Stark shift of 3-butyn-2-one at 5 kV/cm

Treat 3-butyn-2-one (SMILES C#CC(C)=O) as a rigid rotor with principal axes a, b and c, ignoring nuclear spin. Its calculated dipole (B3LYP/def2-SVPD) is 1.46 D along the a axis and 2.8 D along the b axis. With no angular momentum about the field, a state is a function of the field's direction n = (x, y, z) in the frame (a, b, c). In GHz, with its rounded rotational constants, a coupling of 0.5034 per D·kV/cm and L = −i n×∇ on the unit sphere,

H = 10.2 L_x² + 3.99 L_y² + 2.92 L_z² − 3.67x − 7.05y.

Bound its lowest eigenvalue E, and how well 5 kV/cm orients the dipole. All claims are about this model, not about experiment.

Bounds, including derived ones and any figure marked "at least", are rounded outwards (lower ones down, upper ones up), and the field term's minimum is rounded down. Gaps and percentages come from the printed bounds.

The field term alone gives E ≥ −7.94805. To use the kinetic energy, take Barta's bound E ≥ min Hψ/ψ with ψ = exp(k·n). The linear part of this local energy is (6.91k_x − 3.67)x + (13.12k_y − 7.05)y, when k_z = 0, and the rest is −10.2(n×k)_x² − 3.99(n×k)_y² − 2.92(n×k)_z². Cancelling the linear part, with k ≈ (0.531, 0.537, 0), proves E ≥ −4.08. The better choice k = (0.34, 0.4, 0) has

Hψ/ψ ≈ −1.3206x − 1.802y − 0.4672x² + 0.7942xy − 0.3376y² − 2.0932z².

Add 2.094(x² + y² + z² − 1), which is zero, and complete the squares:

1.627(x + 0.2441y − 0.4059)² + 1.66(y − 0.4458)² + 0.000756z² − 2.6918.

Done in exact fractions, this gives E ≥ −2.692.

From above, k = (0.45, 0.5, 0) has |⟨n⟩| = coth 2|k| − 1/(2|k|) = 0.402241, with |k| = 0.672681, and energy (0.402241/0.672681)(3.455·0.45² + 6.56·0.5² − 3.67·0.45 − 7.05·0.5). Hence E ≤ −1.696.

For a convergent ladder, keep the spherical harmonics up to J, and within the rest replace the field term by its minimum, about −7.94805. That lowers H and leaves only shell J + 1 coupled; higher shells lie above 2.92(J + 2)(J + 3) − 7.94805. At J = 0 the coupled levels solve E = −3.67²/[3(−1.038 − E)] − 7.05²/[3(5.172 − E)], the rest of shell 1 lies at 6.242, and the bound is the least of all these.

J | lower | Ritz (upper) | gap/|E| | time
0 | −3.7 | 0 | 216% | 6 ms
1 | −1.736 | −1.646 | 5.3% | 5 ms
2 | −1.71186 | −1.71111 | 0.044% | 4 ms
3 | −1.7117455 | −1.7117429 | 0.00015% | 5 ms
4 | −1.7117452 | −1.7117451 | 5.8×10⁻⁶% | 6 ms

So the exponentials miss E by 57% from below and 0.92% from above, and the ladder passes them at J = 1 and J = 2. Second-order perturbation theory, −(3.67²/6.91 + 7.05²/13.12)/3 = −1.912, is too low by at least 0.20. Harmonic libration about the field, with quanta 6.813 and 11.88, gives half their sum less 7.94805, or 1.398, too high by at least 3.1. Taken alone, the dipole along a gives [−0.61074, −0.61073] and the dipole along b gives [−1.1893, −1.1892]; their sum is too low by at least 0.088.

E is concave in the field, and its slope against the relative field is −√(3.67² + 7.05²)⟨cos⟩, for the angle between dipole and field. At 4.95 and 5.05 kV/cm it is at least −1.68078 and −1.74293, against at most −1.71174 midway. So (−1.68078 + 1.71174)/0.01 ≤ √(3.67² + 7.05²)⟨cos⟩ ≤ (−1.71174 + 1.74293)/0.01, and for 3-butyn-2-one ⟨cos⟩ lies in [0.3895, 0.3925]. The last Ritz state has ⟨n⟩ = (0.273, 0.299, 0), uncertified, for a dipole along (0.462, 0.887, 0). The next eigenvalue of this H, 6.91 above E without a field, lies in [6.599040, 6.599041] by the last row's matrices, which is 8.31078 to 8.31079 above it.

Gaps and ratios use the printed bounds unless stated. Intermediate decimals and uncertified values are each rounded from full precision. The comparisons with E use the table's best bounds, which are tighter than the worked exponentials'.